Spin conditions in density-matrix bounds: CuN, (12e, 8o)

The bond length is set to 1.76 Å. H is the Coulomb Hamiltonian of 12 electrons in the 8 natural orbitals of a CASSCF/cc-pVDZ solution, averaged equally over ³A₂ and ¹A₂, with 12 inner orbitals (7 a₁, 1 a₂, 2 b₁, 2 b₂) kept full. This finite model is defined by its integrals in double precision, and its lower bounds say nothing about the continuum.

Orbitals (C2v labels; main atomic weights):
1 (a₁): N 2sσ
2 (b₁), 3 (b₂): Cu 3dπ
4 (a₁): σ; N 2p 41%, Cu 4s 40%
5 (a₁): σ; Cu 3d 68%, N 2p 30%
6 (b₁), 7 (b₂): N 2pπ
8 (a₁): σ*; Cu 4s 52%, N 2p 27%

The determinant Φ with occupations |22222110⟩ and unpaired spins up lies at −1693.2497 hartree. E is H's lowest triplet eigenvalue, in millihartree (mEh) from there, and −E will be called the correlation energy. How much does each way of imposing the spin tighten the lower bound, and can the bounds order the triplet and the singlet of this H?

Energy bounds are rounded outwards (lower ones down, upper ones up). The gaps and percentages that follow come from the printed numbers.

⟨H⟩ is linear in the one- and two-electron density matrices (the moments), so its minimum under conditions that every state obeys is a lower bound, here certified in interval arithmetic. The minimizing moments are called the optimum. With annihilators a, occupations n = a†a and their total N, ⟨B†B⟩ ≥ 0 for any linear combination B of monomials aa (D), a†a† (Q) or a†a (G). For aaa (T1) or a†aa (T2), the three-electron terms cancel in ⟨B†B + BB†⟩ ≥ 0. T2′ is ⟨B†B + CC†⟩ ≥ 0, where C is of type a†aa and B adds single annihilators to it.

Full CI (96 ³A₂ functions) gives a state Ψ with the leading weights |22222110⟩ 0.859, |22202112⟩ 0.028, |21221211⟩ 0.026, |22121121⟩ 0.026, |22220112⟩ 0.016, |22221111⟩ 0.013 and occupations 1.998, 1.958, 1.958, 1.925, 1.880, 1.042, 1.042, 0.197. Ψ proves E ≤ −99.195 and is numerically exact, so a lower bound's gap to that is its own slack. The lowest singlet (¹A₂, led by |22222110⟩ 0.802, |21221211⟩ 0.041) is at most −52.093 and the lowest quintet (⁵A₂, led by |22212111⟩ 0.774, |22221111⟩ 0.108) is at most −16.6.

With only ⟨X(N − 12)⟩ = 0, for X = 1 or a†a, every spin is admitted. ⟨X(S_z − 1)⟩ = 0 admits every S ≥ 1. ⟨S²⟩ = 2 on spin-averaged moments admits mixtures, such as 2/3 singlet and 1/3 quintet (2/3×0 + 1/3×6 = 2). Those trial states give 2/3×(−52.093) + 1/3×(−16.6) ≈ −40.3, which is above E, so this mixture does no harm. One can also fix ⟨S²⟩ together with any S_z of the triplet. In the top component, S_z = 1, which is Ψ's and has 7 ↑ and 5 ↓ electrons, ⟨S₋S₊⟩ = 2 − 1×2 = 0, so ⟨XS₊⟩ = 0 as well.

Lower bounds on E, with gaps over the correlation energy:
imposed | moments | DQG | DQG+T1 | DQG+T1+T2′ | seconds | ⟨S²⟩ at DQG
no spin | 352 | −110.46 (11%) | −109.75 (11%) | −100.463 (1.3%) | 0.2/0.4/2.4 | 1.96
S², averaged | 352 | −110.42 (11%) | −109.73 (11%) | −100.436 (1.3%) | 0.2/0.3/2.2 | 2.00
S_z = 1 alone | 876 | −104.91 (5.8%) | −103.78 (4.6%) | −99.253 (0.058%) | 1.1/1.8/14 | 2.01
S², S_z = 0 | 876 | −109.68 (11%) | −108.74 (9.6%) | −100.048 (0.86%) | 1.0/1.8/11 | 2.00
S², S_z = 1, S₊ | 876 | −104.63 (5.5%) | −103.56 (4.4%) | −99.231 (0.036%) | 1.0/1.9/14 | 2.00

The top component closes 52% of the averaged DQG gap.

With S_z = 1 alone, the DQG optimum breaks ⟨XS₊⟩ = 0 for X = a†₆↓a₆↑.
term of XS₊ | Ψ | that optimum
a†₁↑a†₆↓a₆↑a₁↓ | 0.000 | 0.000
a†₂↑a†₆↓a₆↑a₂↓ | 0.000 | 0.000
a†₃↑a†₆↓a₆↑a₃↓ | 0.000 | 0.000
a†₄↑a†₆↓a₆↑a₄↓ | −0.001 | −0.001
a†₅↑a†₆↓a₆↑a₅↓ | −0.002 | −0.003
n₆↓ − n₆↑n₆↓ | 0.003 | 0.007
a†₆↓a†₇↑a₇↓a₆↑ | 0.002 | 0.004
a†₆↓a†₈↑a₈↓a₆↑ | −0.002 | −0.001
sum | 0.000 | 0.006

Even in the top component, the DQG optimum violates T1, for example on orbitals 4, 5 [σ] and 8 [σ*]. Take B₁ = a₅↓a₄↓a₄↑ and B₂ = a₈↓a₈↑a₅↓ (braces are anticommutators).
rounded mean of | Ψ | DQG
{B₁†, B₁} = n₄↑n₄↓n₅↓ + (1−n₄↑)(1−n₄↓)(1−n₅↓) = 1 − n₄↑ − n₄↓ − n₅↓ + n₄↑n₄↓ + n₄↑n₅↓ + n₄↓n₅↓ | 0.902 | 0.892
{B₂†, B₂} = n₅↓n₈↑n₈↓ + (1−n₅↓)(1−n₈↑)(1−n₈↓) | 0.033 | 0.031
{B₁†, B₂} = [n₅↓ + (1−n₅↓)]a†₄↑a†₄↓a₈↓a₈↑ = a†₄↑a†₄↓a₈↓a₈↑ | −0.155 | −0.177
In the last column the cross term's size exceeds the Cauchy–Schwarz limit √(0.892×0.031) = 0.166. For B = B₁ + 5B₂, ⟨B†B + BB†⟩ = 0.892 + 25×0.031 − 10×0.177 = −0.103, against 0.177 in Ψ. Alone, this 2×2 block gives E ≥ −104.59, closing 0.7% of the gap.

There too, the DQG optimum violates T2, for example on orbitals 4, 5 [σ] and 8 [σ*]. Take B₁ = a†₈↑a₅↓a₄↓ and B₂ = a†₄↑a₈↓a₅↓.
rounded mean of | Ψ | DQG
{B₁†, B₁} = n₄↓n₅↓(1−n₈↑) + (1−n₄↓)(1−n₅↓)n₈↑ = n₈↑ + n₄↓n₅↓ − n₄↓n₈↑ − n₅↓n₈↑ | 0.863 | 0.852
{B₂†, B₂} = (1−n₄↑)n₅↓n₈↓ + n₄↑(1−n₅↓)(1−n₈↓) | 0.031 | 0.032
{B₁†, B₂} = [n₅↓ + (1−n₅↓)]a†₄↑a†₄↓a₈↓a₈↑ = a†₄↑a†₄↓a₈↓a₈↑ | −0.155 | −0.177
In the last column the cross term's size exceeds the Cauchy–Schwarz limit √(0.852×0.032) = 0.165. For B = B₁ + 4B₂, ⟨B†B + BB†⟩ = 0.852 + 16×0.032 − 8×0.177 = −0.052, against 0.119 in Ψ. Alone, this 2×2 block gives E ≥ −104.51, closing 2.2% of the gap.

With averaged moments, the DQG optimum violates T1, for example on orbitals 4, 5 [σ] and 8 [σ*]. Take B₁ = a₅↑a₄↓a₄↑ and B₂ = a₈↓a₈↑a₅↑.
rounded mean of | averaged Ψ | DQG
{B₁†, B₁} = n₄↑n₄↓n₅↑ + (1−n₄↑)(1−n₄↓)(1−n₅↑) = 1 − n₄↑ − n₄↓ − n₅↑ + n₄↑n₄↓ + n₄↑n₅↑ + n₄↓n₅↑ | 0.899 | 0.892
{B₂†, B₂} = n₅↑n₈↑n₈↓ + (1−n₅↑)(1−n₈↑)(1−n₈↓) | 0.034 | 0.040
{B₁†, B₂} = [n₅↑ + (1−n₅↑)]a†₄↑a†₄↓a₈↓a₈↑ = a†₄↑a†₄↓a₈↓a₈↑ | −0.155 | −0.208
In the last column the cross term's size exceeds the Cauchy–Schwarz limit √(0.892×0.040) = 0.189. For B = B₁ + 4B₂, ⟨B†B + BB†⟩ = 0.892 + 16×0.040 − 8×0.208 = −0.132, against 0.203 in the averaged Ψ.

The singlet is bounded with averaged moments and ⟨S²⟩ = 0. With the top component's bounds and the two trial energies, that encloses its height above the triplet.
conditions | singlet ≥ | at least | at most
DQG | −61.43 | −61.43 − (−99.195) = 37.765 | −52.093 − (−104.63) = 52.537
DQG+T1 | −60.67 | −60.67 − (−99.195) = 38.525 | −52.093 − (−103.56) = 51.467
DQG+T1+T2′ | −53.129 | −53.129 − (−99.195) = 46.066 | −52.093 − (−99.231) = 47.138
DQG proves that the triplet is the lower of the two in these orbitals, and the last rung pins the splitting to a width of 1.072, or 2.3% of the trial energies' difference.